Closed-form bounds for a C₂₂H₁₆ hydrocarbon with four hexagons in the Hubbard model

The molecule is C₂₂H₁₆, with the SMILES C=CC(=C)c1c2ccccc2cc2c1ccc1ccccc12. Its 22 carbons, numbered in that order, have one π orbital each, and the 25 bonds are 1–2–3–4, 5–6–…–22, 3–5, 5–14, 6–11, 13–22 and 17–22. The Hamiltonian is H = −t Σ hᵢⱼ + U Σ nᵢ↑nᵢ↓, where hᵢⱼ = Σσ (c†ᵢσ cⱼσ + h.c.) hops along a bond. Here t = 1 and U = 6, so energies are in units of t.

We bracket E₀, the lowest energy of this finite lattice model with 22 π electrons, from the bond graph and its spectrum. Working figures are rounded, while bounds come from interval arithmetic.

Bounds are rounded outwards (lower ones down, upper ones up), and working figures to the nearest. Gaps and percentages come from the printed bounds.

The graph is bipartite, with the 11 atoms 1, 3, 6, 8, 10, 12, 14, 16, 18, 20 and 22 on one sublattice and 11 on the other, so by Lieb's theorem the ground state has spin 0. Its adjacency matrix A has no zero eigenvalues, and the eigenvalues are ±x, where y = x² solves y¹¹ − 25y¹⁰ + 264y⁹ − … − 49 = 0. So x = 2.53757, 2.21043, 1.91084, 1.67568, 1.46645, 1.25068, 1.16558, 1, 0.71926, 0.70371 and 0.36021. Dropping the repulsion gives E₀ ≥ −2Σx ≥ −30.001.

At half filling the repulsion equals 3Σ(nᵢ − 1)². Give each atom all of its repulsion and half of each hop. Its d neighbours act as one orbital with hopping √d/2, so that star's lowest energy is 1.5 − √(2.25 + d). With two of degree 1, 12 of degree 2 and eight of degree 3, E₀ ≥ −2×0.3028 − 12×0.5616 − 8×0.7913 = −13.6752.

Langer and Mattis's bound splits H − 33 by spin, into two copies of Tσ + 1.5Σsᵢ(nᵢσ − ½), where Tσ is one spin's hopping and sᵢ = 2nᵢ,−σ − 1 = ±1 is conserved. With s the diagonal matrix of those signs, each is at least −½tr√(A² + 2.25 − 1.5(As + sA)). Changing sign on one sublattice reverses only the last term, so by concavity it can be dropped:
E₀ ≥ 33 − tr√(A² + 2.25) ≈ 33 − 2(2.9478 + 2.6713 + 2.4293 + 2.2490 + 2.0977 + 1.9530 + 1.8996 + 1.8028 + 1.6635 + 1.6569 + 1.5426) = −12.8270, and the certified bound is E₀ ≥ −12.827.

For upper bounds, let the two spins fill the negative levels of −A with opposite staggered potentials ±Δ. At Δ = 2.6, with ω = √(x² + Δ²), each eigenvalue ±x contributes −x²/ω to the hopping energy and Δ/ω to the total staggered moment.

x | eigenvalues | ω | x²/ω | Δ/ω
2.53757 | 2 | 3.63308 | 1.77240 | 0.71565
2.21043 | 2 | 3.41262 | 1.43174 | 0.76188
1.91084 | 2 | 3.22666 | 1.13161 | 0.80579
1.67568 | 2 | 3.09320 | 0.90777 | 0.84055
1.46645 | 2 | 2.98504 | 0.72042 | 0.87101
1.25068 | 2 | 2.88517 | 0.54215 | 0.90116
1.16558 | 2 | 2.84931 | 0.47681 | 0.91250
1.00000 | 2 | 2.78568 | 0.35898 | 0.93334
0.71926 | 2 | 2.69765 | 0.19177 | 0.96380
0.70371 | 2 | 2.69355 | 0.18385 | 0.96527
0.36021 | 2 | 2.62483 | 0.04943 | 0.99054

The hopping energy is −15.53386, and the moment per atom is m = 0.878317. Each atom's double occupancy is (1 − mᵢ²)/4, and uneven moments only lower the total, so this spin-density wave's repulsion is at most 33(1 − m²) ≈ 7.54246, and E₀ ≤ −7.991. A self-consistent unrestricted determinant reaches −8.019, with |n↑ − n↓| = 0.95 (4), 0.94 (1), 0.89 (2, 7, 8, 9, 10, 12, 15, 16, 18, 19, 20, 21), 0.85 (5) and 0.84 (3, 6, 11, 13, 14, 17, 22) on the atoms in brackets.

A product of singlets puts the six-electron ground state on the hexagons {5, 6, 11, 12, 13, 14} and {17, 18, 19, 20, 21, 22} (at most −2.6485 each) and the two-electron one on 1–2, 3–4, 7–8, 9–10 and 15–16 (3 − √13 = −0.6056 each). The other eight bonds average to zero, so E₀ ≤ −8.324.

With the product of singlets, −12.827 ≤ E₀ ≤ −8.324, a gap of 54% of that state's binding energy from separate atoms. Redoing the closed-form constructions at other U, with Δ retuned (to 0, the free determinant, for U ≤ 2), gives:

U | E₀ ≥ | ≤ spin-density wave | ≤ product of singlets | gap to the best of these
0.5 | −27.420 | −27.250 | −23.378 | 0.62%
1 | −25.157 | −24.500 | −21.009 | 2.7%
2 | −21.430 | −19.000 | −16.999 | 13%
4 | −16.211 | −11.452 | −11.479 | 41%
8 | −10.510 | −6.100 | −6.456 | 63%
16 | −5.919 | −3.105 | −3.351 | 77%